A massless particle in a rounded exponential well: local-energy bounds for a nonlocal operator

In the continuum in three dimensions (ħ = c = 1), H = |p| + V(r), where |p| = √(−∇²) and V = −15(1 + r)e^(−r). Bound the lowest level E for ℓ = 0, ℓ = 1 and ℓ = 3. Gaps are relative to the binding energy.

Bounds are rounded outwards (lower ones down, upper ones up). Gaps come from the printed numbers.

Dividing out r^ℓ turns each sector into the radial problem in D = 3 + 2ℓ dimensions. The kernel of |p| is negative off the diagonal, so Barta's inequality survives: E ≥ inf L, with L = V + (|p|ψ)/ψ, for any positive ψ. Take ψ = z^h Q(z), with z = a²/(a² + r²), h = (D + 1)/2 and a polynomial Q. Since z^h is the Poisson kernel, |p| acts on it by a derivative in a, and further derivatives give |p|z^(h+j) = z^h Tⱼ(z)/a, with T₀ = 2hz − 1 and Tⱼ₊₁ = Tⱼ + [Tⱼ/2 − (1 − z)(hTⱼ + zTⱼ′)]/(h + j). For each number of terms, a is chosen anew and linear programs choose Q, which is rounded to integers, and interval arithmetic proves each infimum. The tables show L at a few radii, the Ritz upper bound from the same functions, and the gap between the two bounds.

For ℓ = 0, D = 3, and the recursion starts with T₀ = −1 + 4z, T₁ = −1/4 − 2z + 6z², T₂ = −1/8 − z/2 − 3z² + 8z³ and T₃ = −5/64 − z/4 − 3z²/4 − 4z³ + 10z⁴.
- a = 0.8 and Q = 1 give L = V + (−5 + 20z)/4 ≥ −11.33, tightest at r ≈ 0.39. This ψ has ⟨|p|⟩ = 15/8 and ⟨V⟩ ≈ −12.6646.
- a = 0.6 and Q = 23 − 11z give L = V + (−135 + 760z − 440z²)/(4Q) ≥ −11.25, tightest at r ≈ 0.59.
- a = 1.2 and Q = 4 − 15z + 24z² give L = V + (−65 + 680z − 3240z² + 3840z³)/(24Q) ≥ −11.106, tightest at r ≈ 0 and 0.85.
- a = 1.2 and Q = 2 − 7z + 47z² + 68z³ give L = V + (−915 − 1480z − 18720z² + 8320z³ + 54400z⁴)/(96Q) ≥ −11.062, tightest at r ≈ 0 and 0.75.
- a = 1 and Q = 107 − 767z + 4852z² − 2335z³ − 1041z⁴ + 883z⁵ give L ≥ −11.0434, tightest at r ≈ 0.43 and 0.82.
terms | L(0.1) | L(0.3) | L(0.6) | L(1.2) | L(3) | lower | upper | gap | lower bound's time
1 | −11.26 | −11.31 | −11.22 | −9.65 | −3.91 | −11.33 | −10.789 | 4.9% | 8 ms
2 | −11.11 | −11.08 | −11.24 | −9.95 | −4.17 | −11.25 | −10.967 | 2.6% | 0.2 s
3 | −11.094 | −11.056 | −11.068 | −10.856 | −3.38 | −11.106 | −11.0406 | 0.59% | 0.2 s
4 | −11.051 | −11.031 | −11.054 | −10.992 | −10.075 | −11.062 | −11.0419 | 0.18% | 0.2 s
6 | −11.0403 | −11.0419 | −11.0426 | −11.0366 | −8.56 | −11.0434 | −11.04201 | 0.013% | 0.2 s
With up to eight terms Ritz reaches −11.04201, which leaves a gap of 0.013% of the binding energy, itself about 11.0.

For ℓ = 1, D = 5, and the recursion starts with T₀ = −1 + 6z, T₁ = −1/6 − 2z + 8z², T₂ = −1/16 − 3z/8 − 3z² + 10z³ and T₃ = −1/32 − 3z/20 − 3z²/5 − 4z³ + 12z⁴.
- a = 0.8 and Q = 1 give L = V + (−5 + 30z)/4 ≥ −9.67, tightest at r ≈ 0.71. This ψ has ⟨|p|⟩ = 25/8 and ⟨V⟩ ≈ −12.4649.
- a = 1 and Q = 1 + 26z give L = V + (−16 − 138z + 624z²)/(3Q) ≥ −9.55, tightest at r ≈ 0.70.
- a = 1.2 and Q = 1 − 9z + 44z² give L = V + (−45 + 150z − 4080z² + 8800z³)/(24Q) ≥ −9.446, tightest at r ≈ 0.74.
- a = 1.2 and Q = 3 − 23z + 78z² − 10z³ give L = V + (−895 + 8700z − 98880z² + 196800z³ − 28800z⁴)/(288Q) ≥ −9.436, tightest at r ≈ 0 and 0.81.
- a = 1 and Q = 214 − 2352z + 13338z² − 17886z³ + 10333z⁴ − 2223z⁵ give L ≥ −9.41933, tightest at r ≈ 0.51 and 1.6.
terms | L(0.12) | L(0.4) | L(0.8) | L(1.5) | L(4) | lower | upper | gap | lower bound's time
1 | −8.82 | −9.33 | −9.63 | −7.96 | −2.34 | −9.67 | −9.339 | 3.5% | 5 ms
2 | −9.21 | −9.40 | −9.52 | −8.34 | −4.27 | −9.55 | −9.413 | 1.5% | 0.1 s
3 | −9.405 | −9.404 | −9.443 | −9.211 | −5.525 | −9.446 | −9.4179 | 0.30% | 0.1 s
4 | −9.423 | −9.402 | −9.435 | −9.368 | −2.956 | −9.436 | −9.4180 | 0.19% | 0.2 s
6 | −9.41426 | −9.41809 | −9.41894 | −9.41767 | −3.249 | −9.41933 | −9.41808 | 0.013% | 0.3 s
With up to eight terms Ritz reaches −9.41809, which leaves a gap of 0.013% of the binding energy, itself about 9.42.

For ℓ = 3, D = 9, and the recursion starts with T₀ = −1 + 10z, T₁ = −1/10 − 2z + 12z², T₂ = −1/40 − z/4 − 3z² + 14z³ and T₃ = −1/112 − z/14 − 3z²/7 − 4z³ + 16z⁴.
- a = 1 and Q = 1 give L = V + (−1 + 10z) ≥ −7.07, tightest at r ≈ 0.90. This ψ has ⟨|p|⟩ = 9/2 and ⟨V⟩ ≈ −11.3329.
- a = 1.2 and Q = 1 + 37z give L = V + (−47 − 640z + 4440z²)/(12Q) ≥ −7.01, tightest at r ≈ 0.80.
- a = 0.8 and Q = 17 − 30z + 15z² give L = V + (−575 + 9050z − 16200z² + 8400z³)/(32Q) ≥ −6.98, tightest at r ≈ 0.51 and 0.89.
- a = 1.2 and Q = 1 + 3z + 177z² − 102z³ give L = V + (−674 − 4615z − 63180z² + 404040z³ − 228480z⁴)/(168Q) ≥ −6.937, tightest at r ≈ 0.98.
- a = 1.2 and Q = 917 − 9235z + 37319z² − 43898z³ + 21686z⁴ − 3584z⁵ give L ≥ −6.88298, tightest at r ≈ 1.6.
terms | L(0.15) | L(0.5) | L(1) | L(2) | L(5) | lower | upper | gap | lower bound's time
1 | −6.07 | −6.65 | −7.04 | −5.09 | −1.22 | −7.07 | −6.832 | 3.5% | 5 ms
2 | −6.77 | −6.91 | −6.94 | −5.36 | −2.50 | −7.01 | −6.879 | 1.9% | 0.1 s
3 | −5.208 | −6.979 | −6.958 | −5.170 | −1.296 | −6.98 | −6.8629 | 1.7% | 0.1 s
4 | −6.894 | −6.825 | −6.936 | −6.066 | −4.343 | −6.937 | −6.8818 | 0.80% | 0.2 s
6 | −6.87524 | −6.88190 | −6.88290 | −6.779 | −0.580 | −6.88298 | −6.882036 | 0.014% | 0.4 s
With up to eight terms Ritz reaches −6.882042, which leaves a gap of 0.014% of the binding energy, itself about 6.88.

The step from ℓ = 0 to ℓ = 1 is between 1.6226 and 1.6254.